Three protons and four neutrons in the 0f7/2 shell with a hexadecapole force: bounds on the lowest I = 7/2, T = 1/2 level

Three protons and four neutrons occupy one j = 7/2 orbit, a finite basis of 16 states. In MeV,
H = −n₀ − 0.37 n₁ + 0.33 n₂ + 0.44 n₃ − 0.11 n₄ − 0.45 n₅ + 0.33 n₆ − 0.07 n₇,
where n_J counts the pairs of angular momentum J = 0, …, 7 (isospin 1 for even J, 0 for odd). The pair energies are those of a pure hexadecapole–hexadecapole attraction, rounded. Bound E, the lowest of the 20 levels with total spin I = 7/2 and isospin T = 1/2.

Bounds are rounded outwards (lower ones down, upper ones up), and the certificate's collected terms down. Gaps and percentages come from the printed numbers.

⟨H⟩ depends only on the mean n_J ≥ 0, so minimizing it under any conditions that every state obeys bounds E from below. There are 7·6/2 = 21 pairs, so E ≥ 21·(−1) = −21. Written as a sum over pairs, T² fixes Y = n₀ + n₂ + n₄ + n₆ at T(T + 1)/2 + 3·7·5/8 = 27/2. Likewise I² fixes X = 2 n₁ + 6 n₂ + 12 n₃ + 20 n₄ + 30 n₅ + 42 n₆ + 56 n₇ at I(I + 1) + 7·5·j(j + 1) = 63/4 + 2205/4 = 567. These sum rules give −9.37, at n₀ = 10, n₆ = 7/2 and n₇ = 15/2.

The square of the rank-k multipole operator (k = 2, …, 7) can't be negative. Recoupled into pairs, it is G_k = 7 + 2 Σ R_k(J) n_J ≥ 0, with R_k(J) = −8(−1)^J{7/2 7/2 J; 7/2 7/2 k} (a 6j symbol). The isovector one (k ≥ 1) is G′_k = 21 + 2 (Σ_(J even) − 3 Σ_(J odd)) R_k(J) n_J ≥ 0. The SO(5) quasi-spin Casimir gives n₀ = [(7 − v)(15 − v)/4 + t(t + 1) − 3/4]/8 at seniority v and reduced isospin t. State counting allows (v, t) = (1, 1/2), (3, 1/2), (5, 3/2), (5, 1/2) and (7, 1/2), with n₀ = 21/8, 3/2, 1, 5/8 and 0, so n₀ ≤ 21/8.

Of these 14 inequalities the minimum violates seven. Each step imposes the violated one that raises the bound most. Only the closest runners-up are named, and bounds come from the unrounded minima.
1. Imposing n₀ ≤ 21/8 gives E ≥ −5.38, at n₀ = 21/8, n₄ = 87/8, n₅ = 141/52 and n₇ = 249/52. In its place, G₇ (which was −13) would give −5.48, G₅ (which was −14) would give −5.93 and G′₁ (which was −32) would give −7.25.
2. G₅ = 7 − (6006 n₀ + 286 n₁ − 3146 n₂ + 78 n₃ + 2678 n₄ − 2178 n₅ + 742 n₆ − 98 n₇)/3003 is −5.83 there. Imposing G₅ ≥ 0 gives E ≥ −4.82, at n₀ = 21/8, n₄ ≈ 6.14, n₅ ≈ 6.72, n₆ ≈ 4.73 and n₇ ≈ 0.784. In its place, G′₁ (which was −14) would give −5.09 and G′₅ (which was −0.32) would give −5.35.
3. G′₅ = 21 − (6006 n₀ − 858 n₁ − 3146 n₂ − 234 n₃ + 2678 n₄ + 6534 n₅ + 742 n₆ + 294 n₇)/3003 is −5.59 there. Imposing G′₅ ≥ 0 gives E ≥ −4.20, at n₀ = 21/8, n₂ ≈ 1.248, n₄ ≈ 6.483, n₅ ≈ 4.700, n₆ ≈ 3.144 and n₇ ≈ 2.800. In its place, G₂ (which was −1.3) would give −4.69.
4. G₇ = 7 − (12870 n₀ − 10010 n₁ + 6006 n₂ − 2730 n₃ + 910 n₄ − 210 n₅ + 30 n₆ − 2 n₇)/6435 is −0.192 there. Imposing G₇ ≥ 0 gives E ≥ −4.18, at n₀ = 21/8, n₁ ≈ 0.0787, n₂ ≈ 1.19, n₄ ≈ 6.37, n₅ = 33/7, n₆ ≈ 3.32 and n₇ ≈ 2.71. In its place, G′₁ (which was −0.63) would give −4.19.
Now all 14 hold. For a certificate, subtract the conditions with rounded multipliers, collect terms, and give all 21 pairs the lowest coefficient:
H ≥ H − 0.115 (21/8 − n₀) − 0.2043 G₅ − 0.1362 G′₅ − 0.1137 G₇ − 0.6084 (Y − 27/2) − 0.009314 (X − 567)
≥ 8.1063 − 0.5850 n₀ − 0.5850 n₁ − 0.5849 n₂ + 0.2746 n₃ − 0.5850 n₄ − 0.5850 n₅ − 0.5850 n₆ − 0.5850 n₇
≥ 8.1063 − 21·0.5850 ≥ −4.18.
Leaving out one group at a time, the linear program falls to −4.77 without the odd-rank G_k, to −4.69 without the G′_k and to −4.24 without seniority, and can spare the even-rank G_k.

Trial states in this sector bound E from above. The one of seniority 1, with n_J ≈ 2.63, 0.63, 2.01, 1.46, 3.63, 2.29, 5.24, 3.13, gives E ≤ −1.47. One of greatest G₂, with n_J ≈ 1.61, 1.16, 3.85, 1.28, 3.11, 1.02, 4.93, 4.04, gives E ≤ 0.34. The best I = 7/2, T = 1/2 vector in 249 determinants (20 ms), with n_J ≈ 2.12, 0.86, 1.90, 0.60, 4.80, 3.22, 4.68, 2.81, gives E ≤ −2.18. The best vector's excess of 2.00 MeV over −4.18 comes from the certificate's terms (multiplier times value in the unrounded state), led by 0.1362·6.31 for G′₅ (43%), 0.8596·0.604 for n₃ (26%), 0.2043·1.64 for G₅ (17%), 0.1137·1.98 for G₇ (11%) and 0.115·0.502 for (21/8 − n₀) (3%).

For O of the form a†a†a† (T1) or a†a†a (T2), the three-body terms of O†O + OO† ≥ 0 cancel, which leaves 37 matrix conditions on the n_J, of size ≤ 8. Step 4 violates 18, above all T2 at rank 5/2 and isospin 1/2. That one implies −66 n₀ + 165 n₁ + 57 n₂ + 132 n₃ − 21 n₄ + 2 n₅ + 5 n₆ − 11 n₇ ≥ 0, where step 4 has −230, and this cut alone gives −3.69. With all 37, a minimum (uncertified) has n_J ≈ 2.35, 0.96, 1.47, 0.31, 4.93, 3.62, 4.75, 2.60.
conditions | E ≥ | gap | time
sum rules | −9.37 | 222% | <1 ms
linear program | −4.18 | 62% | 2 ms
+ T1 | −3.36 | 36% | 30 ms
+ T2 | −2.87 | 21% | 70 ms
Gaps to the upper bound are shares of the 3.24 MeV of binding below 1.06, the mean energy of all T = 1/2 states. So −2.87 ≤ E ≤ −2.18 MeV, with the lower bound from the T2 row, whose own certificate isn't printed.

Nearby spins have these numbers of levels, two lower bounds and upper bound.
I | levels | linear program | + T1, T2 | E ≤
1/2 | 7 | −3.97 | −2.67 | −1.22
3/2 | 11 | −4.06 | −2.90 | −2.03
5/2 | 16 | −4.01 | −2.84 | −1.21
7/2 | 20 | −4.18 | −2.87 | −2.18
9/2 | 20 | −3.86 | −2.63 | −1.81
11/2 | 21 | −3.74 | −2.46 | −1.30
13/2 | 20 | −3.47 | −2.12 | −0.87
15/2 | 17 | −3.43 | −1.99 | −1.26
The lowest T = 1/2 level lies at or below −2.18. Run on all 16 possible spins, listed or not, the linear program leaves I ≤ 21/2 for it, the least bound among the rest being −1.91 at I = 23/2. Adding T1 and T2 leaves I ≤ 11/2, the least bound among the rest being −2.12 at I = 13/2.